Moment hierarchy for the spin-1/2 XYZ model on a 1/2-depleted body-centred cubic lattice, J = (−1, 0.8), η = 0.5, Δ = 0.2

Spins 1/2 with Pauli matrices X, Y, Z sit on an infinite body-centred cubic lattice with 1/2 of its sites removed. Its 3D cell has four sites (A1, A2, B1, B2), and B2(0,1,0) is B2 shifted by (0,1,0) cells. Each cell's six bonds form two symmetry classes:
class 1, J₁ = −1: A1–B1, A1–B2(0,1,0), A2–B1(−1,0,−1), A2–B2 (making chains)
class 2, J₂ = 0.8: A1–A2, A1–A2(0,0,1) (making chains)
H = Σ J (XᵢXⱼ + η YᵢYⱼ + Δ ZᵢZⱼ) counts each bond once, with η = 0.5 and Δ = 0.2. Bound the ground-state energy per site, e.

Bounds and proved ranges are rounded outwards (lower ends down, upper ends up). Gaps and percentages come from the printed numbers.

Let x₁, x₂ be the means of ⟨XX⟩ over each class, y₁, y₂ those of ⟨YY⟩ over each class and z₁, z₂ those of ⟨ZZ⟩ over each class. Then e = −x₁ + 0.4 x₂ − 0.5 y₁ + 0.2 y₂ − 0.2 z₁ + 0.08 z₂. One bond splits into blocks with ZZ = −1 and 1, with levels −1.3, 1.7, −0.7, 0.3 in class 1; −1.36, 1.04, −0.24, 0.56 in class 2. Term by term, e ≥ −1.3 − (1/2) × 1.36 = −1.9800.

Any state bounds e from above. These repeat a unit along the given cell vectors, perhaps with commuting or disjoint gates on top, so that interval arithmetic can evaluate them on the infinite lattice.
optimized unit | repeated by | e ≤
eight unentangled spins | (1,1,0) (1,−1,0) (0,0,1) | −1.4 + 10⁻⁶
eight spins with 12 commuting gates exp(−iθSᶻSᶻ), one a bond, in local axes | (1,1,0) (1,−1,0) (0,0,1) | −1.4261
one 16-site cluster | (1,1,0) (1,−1,2) (1,−1,0) | −1.4184
one 16-site cluster joined by four 4-site gates | (1,1,0) (1,−1,2) (1,−1,0) | −1.4267

The matrix ⟨P†Q⟩ over any list of operators is positive semidefinite in every state. A ground state averaged over symmetries keeps its energy, so entries can be equated under translations and 4 point operations, and many vanish or coincide by spin symmetries and time reversal. Optimizing over the remaining entries, or moments, is a semidefinite program, whose dual certificate is verified in interval arithmetic. Lists are centred on A1 and B1, with 1 included, and reach is the sum of an operator's sites' distances from the centre, in bonds. For example, with A1, B1, A2, B2(0,1,0) as sites 0 to 3, the matrix's real part includes
P \ Q | X₀ | X₁ | X₂ | iZ₀Y₂ | iZ₀Y₃
X₀ | 1 | x₁ | x₂ | y₂ | y₁
X₁ | x₁ | 1 | ⟨X₁X₂⟩ | 0 | 0
X₂ | x₂ | ⟨X₁X₂⟩ | 1 | −z₂ | 0
iZ₀Y₂ | y₂ | 0 | −z₂ | 1 | ⟨Y₂Y₃⟩
iZ₀Y₃ | y₁ | 0 | 0 | ⟨Y₂Y₃⟩ | 1

rung | operators added (how many at each centre) | moments | e ≥ | relative gap to −1.4267 | seconds
1 | X, Y, Z to reach 1 (15+9); H's own bond strings to reach 1 (12+6) | 21 | −1.4510 | 1.7% | <0.1
2 | X, Y, Z to reach 2 (39+27); H's own bond strings to reach 3 (36+24) | 327 | −1.4510 | 1.7% | <0.1
3 | other Pauli strings on bonds to reach 1 (24+12) | 327 | −1.4369 | 0.71% | <0.1
4 | products of spins two steps apart to reach 2 (126+63) | 1122 | −1.4306 | 0.27% | 0.5
5 | three-spin products to reach 2 (162+27) | 1122 | −1.4287 | 0.14% | 0.6
6 | X, Y, Z to reach 3 (87+69); other Pauli strings on bonds to reach 3 (72+48); three-spin products to reach 3 (378+189) | 3870 | −1.4276 | 0.063% | 14
Three-spin products live on connected triples.

Starting from rung 5's −1.4287, each group of operators is either dropped or extended by one shell, and the extensions' gains were used to choose rung 6:
operators | e ≥ if dropped | next reach (how many) | moments | e ≥ if extended
X, Y, Z | −1.4287 | 3 (87+69) | 2196 | −1.4283
H's own bond strings | −1.4290 | 5 (84+66) | 2700 | −1.4282
other Pauli strings on bonds | −1.4287 | 3 (72+48) | 1845 | −1.4284
products of spins two steps apart | −1.4311 | not run | – | –
three-spin products | −1.4306 | 3 (378+189) | 1845 | −1.4279
Dropping products of spins two steps apart costs most, 0.0024 or 120% of that rung's gap. Of the extensions that were run, that of three-spin products gains most, 0.0008 or 40% of that rung's gap. Adding other Pauli strings on bonds gained 0.0141 at first, but none of that is lost by dropping them now.

Rung 6 raises the −1.9800 found by hand to −1.4276, with a separate certificate that isn't printed. So −1.4276 ≤ e ≤ −1.4267. Diagonalizing 16 sites with periods (1,1,0) (1,−1,1) (1,−1,−1) gives an uncertified −1.4276. Minimizing and maximizing a mean under rung 5 and e ≤ −1.4267 bounds it too.
symmetry-averaged mean | rung 6, uncertified | best trial state | proved range
x₁ | 0.981 | 0.982 | 0.965 to 0.989
x₂ | −0.973 | −0.976 | −0.985 to −0.951
y₁ | 0.092 | 0.085 | not run
y₂ | −0.105 | −0.101 | not run
z₁ | −0.086 | −0.083 | not run
z₂ | −0.100 | −0.098 | −0.140 to −0.066
XX on A1–B2 (2 steps) | −0.973 | not run | −0.985 to −0.951
XX on A1–B2(0,0,1) (2 steps) | −0.973 | not run | −0.985 to −0.951
XX on A1–A1(1,0,0) (3 steps) | −0.963 | not run | −0.993 to −0.903
XX on A1–B1(0,0,−1) (3 steps) | 0.973 | not run | not run
XX on A1–B1(0,−1,0) (4 steps) | −0.973 | not run | not run

At other values of Δ, rung 5 and a state with commuting gates, its repeating unit and angles chosen afresh for each row, give these bounds, beside some of the rung's uncertified means:
Δ | e ≥ | e ≤ | relative gap | z₁ | z₂ | XX on A1–B2
−0.4 | −1.5285 | −1.5076 | 1.4% | −0.30 | −0.002 | −0.83
−0.2 | −1.4788 | −1.4685 | 0.70% | −0.22 | −0.04 | −0.90
0 | −1.4461 | −1.4410 | 0.35% | −0.15 | −0.08 | −0.94
0.4 | −1.4257 | −1.4241 | 0.11% | −0.03 | −0.13 | −0.98
0.6 | −1.4384 | −1.4351 | 0.23% | 0.04 | −0.17 | −0.97
1 | −1.5631 | −1.4938 | 4.6% | 0.58 | −0.58 | −0.50